Bounds on ground-state correlations in the t–J model on the chain at n = 1/3

Spin-½ electrons move on an infinite one-dimensional lattice, and the operators c are projected so that no site is doubly occupied. The bonds are j–(j+1). Each site has two bonds.

  H = Σ_bonds [−t T_ij + J(S_i·S_j − (1/4) n_i n_j)],

with T_ij = Σ_σ (c†_iσ c_jσ + h.c.), n_i = n_i↑ + n_i↓ and S_i the spin at i. Here t = 1 and J = 2. There are n = 1/3 electrons per site, and e is the ground-state energy per site. What can be proved about ⟨n_0 n_1⟩ and ⟨T_01⟩ and about other local means, in any ground state averaged over the translations and point symmetries of H?

Bounds and proved ranges are rounded outwards (lower ends down, upper ends up), and a tiny safety margin can shift even round values. Percentages and ratios come from the printed numbers.

Averaging also over spin rotations changes none of the means bounded here. The state's expectation values (moments) have the given density, and obey four more kinds of constraint. Minimizing and maximizing a mean over all symmetric moments that do so is a semidefinite program, whose dual certifies the range.

Positivity: ⟨O†O⟩ ≥ 0 for every O on one bond, and for all linear combinations of the following. Operators are taken from windows: those of radius 0 to 9, counted in bonds, around the sites 0 1 2 3 4 5 hold 6, 8, 10, 12, …, 22 and 24 sites. The largest supplies c_i. That of radius 6 supplies S_i; n_i; c†_i c_j; c_i c_j; ñ_i c_j; S_i c_j; S_i S_j. Here a pair i, j is a bond; ñ_i = n_i − 2/3. Adjoints and all spin components are included. Positivity is also imposed for all O on the sites 0 1 2 3 4. These involve 750 moments and give e ≥ −0.64106.

Energy: a ground state lies below every trial state. Uncorrelated sites, filled at random, have energy −1/18. A Fermi sea with one fixed spin direction on each site (a net spin of 0.17 per site) gives e ≤ −0.55132. Matrix-product states of bond dimension 16, 40 and 100 give e ≤ −0.63582, −0.63684 and −0.63701. So the moments' energy is held below −0.63701.

Stationarity: ⟨[H, O]⟩ = 0 for every number-conserving O. A search among O of low degree gave four independent equations with no new moments, raising the bound to −0.64100.

Stability: the state is a ground state of H − μN for some chemical potential μ, so ⟨O†[H − μN, O]⟩ ≥ 0. This is imposed for linear combinations of one-site operators from the window of radius 6. Since μ is unknown, they have to conserve N. For Hermitian O it is the sum rule ⟨[O, [H, O]]⟩ ≥ 0:
  O = n_0 gives 2⟨T_01⟩ ≥ 0;
  O = Sᶻ_0 gives 0.5⟨T_01⟩ − (8/3)⟨S_0·S_1⟩ ≥ 0.

The table has the proved ranges as constraints are added, and then as some are weakened again.
constraints | ⟨n_0 n_1⟩ | ⟨T_01⟩ | seconds
single bonds and energy | 0.0000 to 0.3334 | −0.015 to 0.667 | <0.1
positivity and energy | 0.0518 to 0.0970 | 0.464 to 0.542 | 7
+ stationarity | 0.0580 to 0.0948 | 0.467 to 0.531 | 7
+ stability | 0.0580 to 0.0948 | 0.467 to 0.531 | 7
all four, with the mean-field ceiling −0.55132 | 0.0279 to 0.2224 | 0.214 to 0.557 | 7
no energy ceiling | 0.0000 to 0.3334 | −0.001 to 0.557 | 5
no energy ceiling and no stability | 0.0000 to 0.3334 | −0.557 to 0.557 | 5
For ⟨n_0 n_1⟩, stationarity narrows the range by 19%. With no ceiling it is 9.1 times as wide. For ⟨T_01⟩, stationarity narrows the range by 18%. With no ceiling it is 8.7 times as wide, and there stability cuts 50% of the range.

With all constraints, the proved ranges are these, beside uncertified values.
mean | bonds apart | proved range | best trial state | mean field
⟨T_01⟩ | 1 | 0.467 to 0.531 | 0.503 | 0.551
⟨T_02⟩ | 2 | 0.417 to 0.460 | 0.440 | 0.276
⟨T_03⟩ | 3 | 0.310 to 0.370 | 0.342 | 0.000
⟨T_04⟩ | 4 | 0.161 to 0.275 | 0.224 | −0.138
⟨S_0·S_1⟩ | 1 | −0.062 to −0.038 | −0.049 | 0.009
⟨S_0·S_2⟩ | 2 | −0.046 to −0.028 | −0.036 | 0.023
⟨S_0·S_3⟩ | 3 | −0.040 to −0.008 | −0.020 | 0.028
⟨S_0·S_4⟩ | 4 | −0.046 to 0.013 | −0.007 | 0.027
⟨n_0 n_1⟩ | 1 | 0.0580 to 0.0948 | 0.0742 | 0.0351
⟨n_0 n_2⟩ | 2 | 0.065 to 0.102 | 0.082 | 0.092
⟨n_0 n_3⟩ | 3 | 0.067 to 0.116 | 0.093 | 0.111
⟨n_0 n_4⟩ | 4 | 0.062 to 0.147 | 0.102 | 0.106

The sign of the spin correlation is antiferromagnetic for ⟨S_0·S_1⟩, ⟨S_0·S_2⟩ and ⟨S_0·S_3⟩, and left open for ⟨S_0·S_4⟩. The ranges exclude the mean-field value of 9 of these means. The energy itself is known to 0.69% of the 0.58145 gained over the uncorrelated sites: −0.64100 ≤ e ≤ −0.63701.